12 repelling beads joined by 21 springs

Classical beads a to l move in a plane. Each of the springs ab, ai, al, bc, bf, bl, cd, ch, cl, de, dk, ef, ei, ek, fg, fk, gh, gj, hi, hj, ij has the energy r²/2, and each of the 66 pairs of beads adds −ln r, r being their distance. Springs can cross. Enclose the lowest energy E₀.

Bounds are rounded outwards (lower ones down, upper ones up), the best c down, and energies in other dimensions up. Unless stated otherwise, gaps come from the printed bounds.

For any w > 0, −ln r ≥ m(w) − wr²/2 with m = (1 + ln w)/2, and equality at w = 1/r². Giving each pair a weight w leaves Σ m(w) plus a quadratic form in the positions, with the matrix Ω = L − L(w), where L is the springs' graph Laplacian and L(w) that of the weights. So Ω ⪰ 0 proves E₀ ≥ Σ m(w).

Equal weights. The degrees are 3, 4, 4, 3, 4, 4, 3, 4, 4, 3, 3, 3, and det(λ − L) = λ(λ − 4)²(λ − 6)(λ⁴ − 14λ³ + 67λ² − 126λ + 75)². Its lowest nonzero root, 1.1126, must cover the eigenvalue 12w of L(w), so w = 0.09271 (rounded down) and E₀ ≥ −45.49.

Paths. There are 21, 33, 12 pairs at graph distances D = 1, 2, 3. Try w = c/D². By Cauchy–Schwarz a pair's r² is at most D times the sum of r² along a shortest path, so it loads each spring there by c/D, shared equally among such paths. The loads, divided by c, are
bf ch ei: 1 + 6/2 + (5/2)/3 = 4.8333
ai cd fg: 1 + 5/2 + (8/3)/3 = 4.3889
bc ef hi: 1 + (7/2)/2 + (2/3)/3 = 2.9722
cl fk ij: 1 + (5/2)/2 + (13/6)/3 = 2.9722
ab de gh: 1 + (5/2)/2 + (3/2)/3 = 2.75
al dk gj: 1 + (3/2)/2 + (7/6)/3 = 2.1389
bl ek hj: 1 + 1/2 + (4/3)/3 = 1.9444
Loads up to 1 keep Ω ⪰ 0, so c ≈ 0.2069. The unrounded c gives m ≈ −0.287768, −0.980915, −1.386380 and E₀ ≥ −55.05. Testing Ω directly allows c = 0.3437, for −38.31.

Free weights. E is convex in the Gram matrix of the beads, so its minimum in 11 dimensions is easy to find, and its unrounded distances give the best w, here rounded down.
pairs | D | r | w | m | r in 2D
ab de gh | 1 | 1.426 | 0.492 | 0.1454 | 1.31
ai cd fg | 1 | 2.307 | 0.187 | −0.3383 | 2.18
al dk gj | 1 | 1.338 | 0.558 | 0.2083 | 1.31
bc ef hi | 1 | 1.187 | 0.709 | 0.3281 | 0.90
bf ch ei | 1 | 2.602 | 0.147 | −0.4587 | 2.87
bl ek hj | 1 | 1.252 | 0.637 | 0.2745 | 1.16
cl fk ij | 1 | 1.763 | 0.321 | −0.0682 | 1.86
ac df gi | 2 | 2.060 | 0.235 | −0.2241 | 2.20
ae bg dh | 2 | 3.790 | 0.0696 | −0.8325 | 4.02
af cg di | 2 | 3.518 | 0.0808 | −0.7579 | 3.82
ah bd eg | 2 | 2.945 | 0.115 | −0.5814 | 3.08
aj dl gk | 2 | 3.780 | 0.0699 | −0.8303 | 3.86
be bh eh | 2 | 2.976 | 0.112 | −0.5946 | 2.87
bi ce fh | 2 | 2.530 | 0.156 | −0.4289 | 2.05
bk ej hl | 2 | 3.667 | 0.0743 | −0.7998 | 3.91
cf ci fi | 2 | 2.393 | 0.174 | −0.3743 | 2.24
cj fl ik | 2 | 3.795 | 0.0694 | −0.8339 | 4.01
ck fj il | 2 | 3.250 | 0.0946 | −0.6790 | 3.04
ad ag dg | 3 | 4.026 | 0.0616 | −0.8935 | 4.38
ak dj gl | 3 | 4.741 | 0.0444 | −1.0573 | 5.13
bj el hk | 3 | 4.023 | 0.0617 | −0.8927 | 3.91
jk jl kl | 3 | 4.727 | 0.0447 | −1.0539 | 4.87
Ω has the diagonal 1.025, 1.314, 1.652, 1.025, 1.314, 1.652, 1.025, 1.314, 1.652, 0.98, 0.98, 0.98, and exact elimination finds only the positive pivots 1.03, 1.06, 1.57, 0.590, 0.932, 0.806, 0.160, 0.06, 0.02, 0.003, 0.002. So E₀ ≥ −32.23. Weights of 14 digits (0.01 s) give −32.17, and with the best of 150 descents in 2D,
−32.17 ≤ E₀ ≤ −31.57.

Relative to the spring energy, which the virial theorem fixes at 33, the gap is 42% with equal weights, 71% with paths, 20% with the best c and 1.8% with free weights. The relaxed optimum spans 4 dimensions (numerically), with Σx² = 24.9, 24.9, 1.71, 1.71 along its principal axes. The trial has Σx² = 28.1, 28.1. Of the gap, from unrounded values, 7.9% is the quadratic form Ω, and the tangents lose 92.1%, led by the rows of bc (31.5%), bi (19.7%) and bf (5.1%). The best energies found in 1D (−16.11) and in 3D (−31.96) obey the same bound.